¹⁹O in the d5/2–s1/2–d3/2 shell model with pairing and quadrupole forces, spin 5/2

¹⁹O is modelled as three neutrons outside an inert ¹⁶O core, in the finite basis of the orbits 0d5/2, 1s1/2 and 0d3/2 at ε = 0, 0.9 and 5.1 MeV. They interact only through pairing of time-reversed states, with G = 0.8 MeV (so that a J = 0 pair in one orbit gains (j + ½)G), and the force −0.4 MeV·(r₁r₂/b²)² P₂(cos θ₁₂) between distinct nucleons, for oscillator orbitals of length b. Bound E, the lowest of the 10 levels with spin I = 5/2.

Bounds are rounded outwards (lower ones down, upper ones up). Gaps come from the printed numbers, and each set of other percentages is rounded to sum to 100%, counting any unlisted rest.

Diagonal elements of the interaction V, in MeV:
d5/2–d5/2, J = 0, 2, 4: −3.52, −0.11, 0.56
d5/2–s1/2, J = 2, 3: −0.16, 0.80
d5/2–d3/2, J = 1…4: −0.70, −0.08, 0.80, −0.16
s1/2–s1/2, J = 0: −0.80
s1/2–d3/2, J = 1, 2: 0.80, 0.16
d3/2–d3/2, J = 0, 2: −2.58, 0.59
Between J = 0 pairs in d5/2, s1/2, d3/2, V ≈ [−3.52, −2.77, −2.30; −2.77, −0.80, −2.26; −2.30, −2.26, −2.58].

Average over all determinants of (d5/2)³. Pair counts times means of the unrounded V are 3·0.064 for d5/2–d5/2. With Σε = 0, this centroid, taken without regard to spin, is 0.19.

H is the sum over 3 pairs of V + (ε₁ + ε₂)/2, whose lowest eigenvalues are at least −6.145 (J = 0), −1.019 (J = 2), 0.441 (J = 4) and 0.468 (J = 2). So E ≥ 3·(−6.145) ≥ −18.44. By Sasaki's bound one pair state holds at most (3 − 1)/2 = one pair, so filling the multiplets gives E ≥ 1·(−6.145) + 2·(−1.019) ≥ −8.19.

Minimizing ⟨H⟩ over two-body density matrices that obey necessary conditions gives a lower bound. Coupled to good angular momentum, the matrix has 30 entries, with ⟨I²⟩ = 35/4 (which fixes the spin only on average). D, Q and G require ⟨O†O⟩ ≥ 0 for O = aa, a†a† and a†a, and T1 and T2 require ⟨O†O + OO†⟩ ≥ 0 for a†a†a† and a†a†a, in blocks labelled by the rank of O. Where a row's optimum clearly violates a block not yet imposed, one is named.
conditions | blocks, largest size | E ≥ | gap | violated eigenvalue | time
D | 5, 5 | −8.58 | 136% | G(1): −0.31 | 10 ms
DQ | 10, 5 | −8.58 | 136% | G(1): −0.31 | 20 ms
DG | 11, 8 | −5.34 | 49% | T2(1/2): −0.11 | 30 ms
DQG | 16, 8 | −5.34 | 49% | T2(1/2): −0.11 | 40 ms
+T1 | 22, 10 | −5.34 | 49% | T2(1/2): −0.11 | 50 ms
+T2 | 29, 32 | −4.45 | 25% | – | 0.1 s
From above, diagonalization (22 states, 7 ms) gives −3.53. So −4.45 ≤ E ≤ −3.53 MeV, with the lower bound from the +T2 row, whose own certificate isn't printed. Gaps to that upper bound are shares of 3.72 MeV, the trial state's gain below the centroid.

In the trial state, the DQG certificate's squares make up its gap of 1.81 MeV (G 92%, D 8%). Of its 6 G blocks, these matter most. Listed, from unrounded values, are the lowest eigenvalue at the DQ optimum, the MeV lost if the block is dropped, its squares' value in the trial state, and the main transitions in its leading square.
block | eigenvalue | loss | value | transitions
(1) | −0.31 | 1.0 | 0.25 | 49% d3/2→d3/2, 42% d3/2→d5/2, 4% d5/2→d3/2
(3) | −0.10 | 0.53 | 1.30 | 72% d5/2→d5/2, 12% d3/2→d5/2, 7% d3/2→d3/2
(2) | −0.09 | 0.014 | 0.11 | 47% d3/2→s1/2, 27% d3/2→d5/2, 9% s1/2→d3/2

The orbits' occupations (uncertified), and the number of pairs in the fullest J = 0 state:
optimum | d5/2 | s1/2 | d3/2 | pairs
DQ | 2.03 | 0.62 | 0.34 | 1.58
DQG | 2.20 | 0.59 | 0.21 | 1.10
+T1 | 2.20 | 0.59 | 0.21 | 1.10
+T2 | 2.41 | 0.43 | 0.16 | 0.89
diagonalization | 2.45 | 0.42 | 0.13 | 0.74

With ⟨H⟩ ≤ −3.53 added, the last rung proves that the lowest state has, on average, 1.62 to 2.84 nucleons in d5/2, 0.05 to 1.17 in s1/2 and 0.00 to 0.62 in d3/2. So d5/2 holds at least 0.16 fewer than the 3 of simple filling.